Vibrational levels v = 0 to 6 of ²⁶Mg³⁵Cl⁻

The ¹Σ⁺ state of ²⁶Mg³⁵Cl⁻, not rotating, is modelled in cm⁻¹ on the whole line by

H = −2.895 d²/dx² + V, V = 7370y² + 200y³ + 400y⁴ − 200y⁵, y = 1 − e⁻ˣ < 1.

Here x = 1.6(r − 2.396) for a bond length r in Å, and the reduced mass 14.907 u gives the kinetic coefficient K = 2.895. V was fitted to CCSD(T)/def2-TZVPPD energies from 2.13 to 3.03 Å (rms error 3 cm⁻¹ about its unrounded minimum) and made to keep a single well outside that range; the rounded numbers define H.

Enclose the eigenvalues E₀ < … < E₆. Could a single Morse curve have these 7 levels? All claims are about this model, not about experiment.

Bounds, including derived ones and any figure marked "at least", are rounded outwards (lower ones down, upper ones up). Unless stated otherwise, widths and differences come from the printed numbers.

A lower bound on E₆ from a trial function needs one on E₇ first. The Morse curve M = 7500(y + 0.002)² − 13 lies under V, since V − M ≈ 12.97 − 30y − 130y² + 200y³ + 400y⁴ − 200y⁵ is never negative for y ≤ 1 (Sturm's theorem). Its levels, 295.2926(v + ½) − 2.895(v + ½)² − 13, are lower bounds by the min–max principle: E₀ ≥ 133.9, E₁ ≥ 423.4, E₂ ≥ 707.1, E₃ ≥ 985.0, E₄ ≥ 1257.1, E₅ ≥ 1523.5, E₆ ≥ 1784.0 and E₇ ≥ 2038.8.

As trial functions take φ_v = exp(−(50.38 − v)x − 50.8e⁻ˣ) L_v^(100.76 − 2v)(101.6e⁻ˣ), with L a Laguerre polynomial. They are the eigenfunctions of a Morse curve close to 7471(y + 0.00157)², and their mean energies ε and variances σ² are rational. Kato's inequalities, ε − σ²/(β − ε) ≤ E_v ≤ ε + σ²/(ε − α) for E_(v−1) ≤ α < ε < β ≤ E_(v+1), pass each level's best bound so far to its neighbour. Going down, the first step is 1789.7729 − 19.78/(2038.8 − 1789.7729) for E₆. Going up from E₀ ≤ 145.496, the first step is 432.5154 + 10.18/287.0194 for E₁.

v | ε | σ² | lower | upper
0 | 145.4956 | 4.630 | 145.479 | 145.496
1 | 432.5154 | 10.18 | 432.479 | 432.551
2 | 714.3898 | 11.32 | 714.348 | 714.430
3 | 991.0849 | 9.990 | 991.048 | 991.122
4 | 1262.5679 | 8.839 | 1262.534 | 1262.601
5 | 1528.8073 | 10.98 | 1528.765 | 1528.849
6 | 1789.7729 | 19.78 | 1789.693 | 1789.849

Lehmann's method uses all functions at once: if (H − λ)(H − 2038.8) is negative on a j-dimensional space, at least j levels lie between λ and 2038.8, and as at most 7 lie below that, E_(7−j) > λ. Take exp(−(44.38 + k)x − 50.8e⁻ˣ) for k = 0, …, N − 1, which span φ₀ to φ₆ at N = 7. With Ritz values from above, the widths for some of the levels, in parts per million of the fundamental (287.0 cm⁻¹), are as follows. The first row is the table above, and the others are taken before rounding. Only the first row's time includes optimizing the exponents.

functions | E₀ | E₁ | E₃ | E₄ | E₅ | E₆ | time
one each | 59 | 250 | 260 | 230 | 290 | 540 | 700 ms
N = 7 | 0.0032 | 0.050 | 2.6 | 24 | 51 | 210 | 10 ms
N = 11 | <0.001 | <0.001 | <0.001 | <0.001 | 0.020 | 5.5 | 10 ms
N = 15 | <0.001 | <0.001 | <0.001 | <0.001 | <0.001 | <0.001 | 20 ms

Combining the same 7 functions divides the width by 18000 for E₀, and by 2.6 for E₆. For v = 2, 3 and 4, ε is provably below E_v (by up to 0.0031), so the mean alone would have been a false upper bound. The best of these enclosures for ²⁶Mg³⁵Cl⁻, rounded outwards, are:

v | E_v | E_v − 2E_(v−1) + E_(v−2)
0 | [145.48149, 145.48150] | –
1 | [432.50973, 432.50974] | –
2 | [714.39045, 714.39046] | [−5.14754, −5.14750]
3 | [991.08802, 991.08803] | [−5.18317, −5.18313]
4 | [1262.56833, 1262.56834] | [−5.21728, −5.21724]
5 | [1528.79880, 1528.79881] | [−5.24986, −5.24982]
6 | [1789.74828, 1789.74829] | [−5.28101, −5.28097]

A Morse spectrum has equal second differences, so these levels are not one. Extrapolating it from the lowest three gives 15E₂ − 24E₁ + 10E₀ for v = 6. That lies in [1790.43789, 1790.43838], and is too high by at least 0.68 cm⁻¹.

Gaps and ratios use the printed bounds unless stated. Intermediate decimals and uncertified values are each rounded from full precision.